Weighted cluster bounds for the spinless t–V model on a chain with triangles, pentagons and four sites per cell at n = 1/2

Spinless fermions move on an infinite one-dimensional lattice with sites A, B, C and D in each cell. Each cell's bonds, with the far end's cell offset in brackets, are of four types:
  α: A–B, A–D
  β: B–D
  γ: C–D, B–C(1)
  δ: D–B(1)
Coordination numbers are 2 for A and C, and 4 for B and D.

  H = Σ_bonds [−t T_ij + V q_i q_j],

with T_ij = c†_i c_j + h.c. and q_i = n_i − ½. Here t = 1 and V = 2. There are n = 1/2 fermions per site, or 2 per cell, and e is the ground-state energy per site. How well do clusters of 2 to 14 sites bound e from below?

Bounds are rounded outwards (lower ones down, upper ones up), and a tiny safety margin can shift even round values. Unless stated otherwise, gaps and percentages come from the printed numbers.

Single bonds. First write H as a sum of two-site operators h.
  α, 2 per cell (1 = A, 2 = B): h = −T_12 + 2 q_1 q_2. With N = 0 to 2 fermions the lowest levels are 0.5, −1.5 and 0.5.
  β, 1 per cell (1 = B, 2 = D): the same h as α.
  γ, 2 per cell (1 = C, 2 = D): the same h as α.
  δ, 1 per cell (1 = D, 2 = B): the same h as α.
The minima add, so e ≥ [2 × (−1.5) − 1.5 + 2 × (−1.5) − 1.5]/4 = −2.2500.

Upper bounds come from trial states. Uncorrelated sites, filled at random, have energy 0. A Hartree–Fock state with about equal densities on equivalent sites gives e ≤ −0.9488. Matrix-product states of bond dimension 16 and 40 give e ≤ −0.9782 and −0.9792. A gap is the distance from a lower bound to −0.9792, relative to the energy 0.9792 gained over the uncorrelated sites.

Anderson's clusters. Averaging a ground state over the lattice's symmetries keeps its energy and gives equivalent terms equal means. The equivalent sites are B ~ D. So if a cluster operator h has the same total coefficient, for each type of term, as one cell of H − μ Σ q_i, then 4e = ⟨h⟩, which is at least the lowest level λ of h over all sectors of particle number. Each bound has its own best μ, and a cluster's means refer to a mixture of the lowest states of h with the right density. Several clusters (I, II, …) may share h, and then their λ add. In equal sharing, each of them counts once for every symmetric copy that it has per cell. The table gives the lower bound on e when each total is shared equally, and when the shares are optimized. Sites are named by position, so B1 is site B of cell 1.
row | sites | shape | bonds | largest sector | equal weights | optimized | gap | seconds
(a) | A0 B0 D0; C0 D0 B1 | triangle; path | 2α 1β; 1γ 1δ | 3 | −1.4331 | −1.3176 | 35% | <0.1
(b) | A0 B0 C0 D0; A0 B0 D0 B1 | triangle, one dangling site; triangle, one dangling site | 2α 1β 1γ; 2α 1β 1δ | 6 | −1.5389 | −1.2989 | 33% | 0.1
(c) | A0 B0 D0 B1 C1 | triangle, two dangling sites | 2α 1β 1γ 1δ | 10 | −1.3117 | −1.2927 | 32% | <0.1
(d) | A0 B0 C0 D0 B1 | triangle, two dangling sites | 2α 1β 1γ 1δ | 10 | −1.2308 | −1.0650 | 8.8% | <0.1
(e) | A0 B0 D0 B1 C1 D1 | triangle, 5-ring | 2α 2β 2γ 1δ | 20 | −1.2974 | −1.1846 | 21% | 0.1
(f) | B0 A1 B1 C1 D1 B2 | triangle, three dangling sites | 2α 1β 2γ 1δ | 20 | −1.2616 | −1.0489 | 7.1% | 0.1
(g) | A0 B0 D0 A1 B1 C1 D1 | two triangles, 5-ring | 4α 2β 2γ 1δ | 35 | −1.1612 | −1.1420 | 17% | 0.1
(h) | D0 A1 B1 C1 D1 B2 C2 | triangle, four dangling sites | 2α 1β 2γ 2δ | 35 | −1.0544 | −1.0522 | 7.5% | <0.1
(i) | A0 B0 C0 D0 A1 B1 C1 D1 | two triangles, 5-ring, one dangling site | 4α 2β 3γ 1δ | 70 | −1.1077 | −1.0412 | 6.3% | 0.3
(j) | A0 B0 C0 D0 A1 B1 D1 C2 | two triangles, two dangling sites | 4α 2β 2γ 1δ | 70 | −1.2287 | −1.0527 | 7.5% | 0.1
(k) | A0 B0 C0 D0 A1 B1 C1 D1 C2 | two triangles, 5-ring, two dangling sites | 4α 2β 4γ 1δ | 126 | −1.0590 | −1.0289 | 5.1% | 0.2
(l) | A0 B0 D0 A1 B1 C1 D1 B2 C2 D2 | two triangles, two 5-rings | 4α 3β 4γ 2δ | 252 | −1.1289 | −1.0154 | 3.7% | 0.8
(m) | A0 B0 C0 D0 A1 B1 C1 D1 B2 C2 | two triangles, 5-ring, three dangling sites | 4α 2β 4γ 2δ | 252 | −1.0467 | −1.0140 | 3.6% | 0.8
(n) | A0 B0 C0 D0 A1 B1 C1 D1 A2 B2 C2 D2 | three triangles, two 5-rings, one dangling site | 6α 3β 5γ 2δ | 924 | −1.0533 | −1.0069 | 2.8% | 3
(o) | A0 B0 D0 A1 B1 C1 D1 A2 B2 C2 D2 B3 C3 D3 | three triangles, three 5-rings | 6α 4β 6γ 3δ | 3432 | −1.0790 | −0.9939 | 1.5% | 20
(p) | A0 B0 C0 D0 A1 B1 C1 D1 A2 B2 C2 D2 B3 C3 | three triangles, two 5-rings, three dangling sites | 6α 3β 6γ 3δ | 3432 | −1.0231 | −0.9943 | 1.5% | 21
With equal weights (b), (e), (f), (i), (j), (k), (l), (n) and (o) each lose to some smaller cluster. Optimized, (l) with 10 sites beats every equal-weight row. At equal size, optimized (f) beats (e), (h) beats (g) and (m) beats (l) despite having fewer bonds.

Number the sites as listed, from 1. Row (a) has bonds α 12 13, β 23 in I and γ 12, δ 23 in II. Its optimized weights, at μ = 1, round to
  h on I = −2(T_12 + T_13)/2 − T_23 + 4(q_1 q_2 + q_1 q_3)/2 + 2 q_2 q_3 − q_1 − 2(q_2 + q_3)/2.
  h on II = −2 T_12 − T_23 + 4 q_1 q_2 + 2 q_2 q_3 − 0.29 q_2 + 0.29 q_3 − q_1.
With 0, 1, 2, … fermions the lowest levels are about 3.00, −2.000, −2.000, 0.00 on I; 2.00, −3.271, −3.269, 1.00 on II. The proved minima give e ≥ [−2.0001 − 3.2708]/4 ≥ −1.3178. A separate certificate, not shown, has less rounded coefficients, and its own minima over all particle numbers give −1.3176.

Row (d) has bonds α 12 14, β 24, γ 34, δ 45. Its optimized weights, at μ = 0.08, round to
  h = −0.09 T_12 − 1.91 T_14 − T_24 − 2 T_34 − T_45 + 1.06 q_1 q_2 + 2.94 q_1 q_4 + 2 q_2 q_4 + 4 q_3 q_4 + 2 q_4 q_5 − 0.08 q_1 − 0.04 q_2 − 0.17 q_4 + 0.05 q_5 − 0.08 q_3.
The levels are about 3.16, −4.252, −4.257, −4.263, −4.266, 2.84. The proved minimum gives e ≥ −4.2663/4 ≥ −1.0666. A separate certificate with less rounded coefficients gives −1.0650.

Row (f) has bonds α 23 25, β 35, γ 14 45, δ 56. Its optimized weights, at μ = 0.23, round to
  h = −0.06 T_23 − 1.94 T_25 − T_35 − 0.41 T_14 − 1.59 T_45 − T_56 + 1.29 q_2 q_3 + 2.71 q_2 q_5 + 2 q_3 q_5 − 0.3 q_1 q_4 + 4.3 q_4 q_5 + 2 q_5 q_6 − 0.23 q_2 − 0.04 q_1 − 0.09 q_3 − 0.41 q_5 + 0.08 q_6 − 0.23 q_4.
The levels are about 3.46, −4.00, −4.196, −4.199, −4.198, −4.188, 2.54. The proved minimum gives e ≥ −4.1989/4 ≥ −1.0498. A separate certificate with less rounded coefficients gives −1.0489.

Row (k) has bonds α 12 14 56 58, β 24 68, γ 27 34 69 78, δ 46. In its certificate, at μ = 0.1, h is the sum over rows of the coefficient times the average of the operators.
operators | equal share | mean at equal shares (uncertified) | optimized coefficient, rounded
T_ij on α bonds, total −2:
  T_12, T_58 | 1/2 | 0.68 | −0.38
  T_14, T_56 | 1/2 | 0.34 | −1.62
T_ij on γ bonds, total −2:
  T_27, T_78 | 1/2 | 0.57 | −0.8
  T_34, T_69 | 1/2 | 0.62 | −1.2
q_i q_j on α bonds, total 4:
  q_1 q_2, q_5 q_8 | 1/2 | −0.14 | 1.79
  q_1 q_4, q_5 q_6 | 1/2 | −0.05 | 2.21
q_i q_j on γ bonds, total 4:
  q_2 q_7, q_7 q_8 | 1/2 | −0.13 | 1.22
  q_3 q_4, q_6 q_9 | 1/2 | −0.14 | 2.78
q_i on B and D, total −0.2:
  q_2, q_8 | 1/2 | −0.04 | −0.31
  q_4, q_6 | 1/2 | −0.01 | 0.11
q_i on C, total −0.1:
  q_3, q_9 | 2/3 | 0.09 | 0.17
  q_7 | 1/3 | 0.07 | −0.27
The terms that leave no choice add −(T_24 + T_68)/2 − T_46 + 2(q_2 q_4 + q_6 q_8)/2 + 2 q_4 q_6 − 0.1(q_1 + q_5)/2.
The levels are about 3.20, −0.92, −2.77, −3.91, −4.115, −4.116, −3.81, −2.96, −1.38, 2.80. The proved minimum gives e ≥ −4.1158/4 ≥ −1.0290. A separate certificate with less rounded coefficients gives −1.0289. Equal weights let ⟨T_12⟩ exceed ⟨T_14⟩ by 0.34, and the optimum brings both to about 0.52.

Reweighting (k) gains 0.0301, or 38% of its gap at equal weights. By the unrounded bounds of separate runs, reweighting only T_ij gives 72% of that gain, only q_i q_j gives 44% and only q_i gives 5%. Reweighting all but T_ij gives 58%, all but q_i q_j gives 89% and all but q_i gives 89%.

The gap 0.0497 of (k) splits among the terms of H by the difference of their uncertified means:
term | coefficient per site | mean in the bound | in the best trial state | part of the gap
T_ij on α bonds | −0.5 | 0.52334 | 0.56520 | −0.0209
T_ij on β bonds | −0.25 | 0.23837 | 0.29331 | −0.0137
T_ij on γ bonds | −0.5 | 0.62803 | 0.56430 | 0.0319
T_ij on δ bonds | −0.25 | 0.39749 | 0.31047 | 0.0218
q_i q_j on α bonds | 1 | −0.09749 | −0.09850 | −0.0010
q_i q_j on β bonds | 0.5 | −0.01831 | −0.02434 | −0.0030
q_i q_j on γ bonds | 1 | −0.14150 | −0.12216 | 0.0193
q_i q_j on δ bonds | 0.5 | −0.09203 | −0.06138 | 0.0153

Result: −0.9939 ≤ e ≤ −0.9792, a gap of 1.5%. The lower bound comes from row (o), by a separate certificate that is not shown. The best mean-field energy found, −0.9488, is too high by 0.0304 to 0.0451.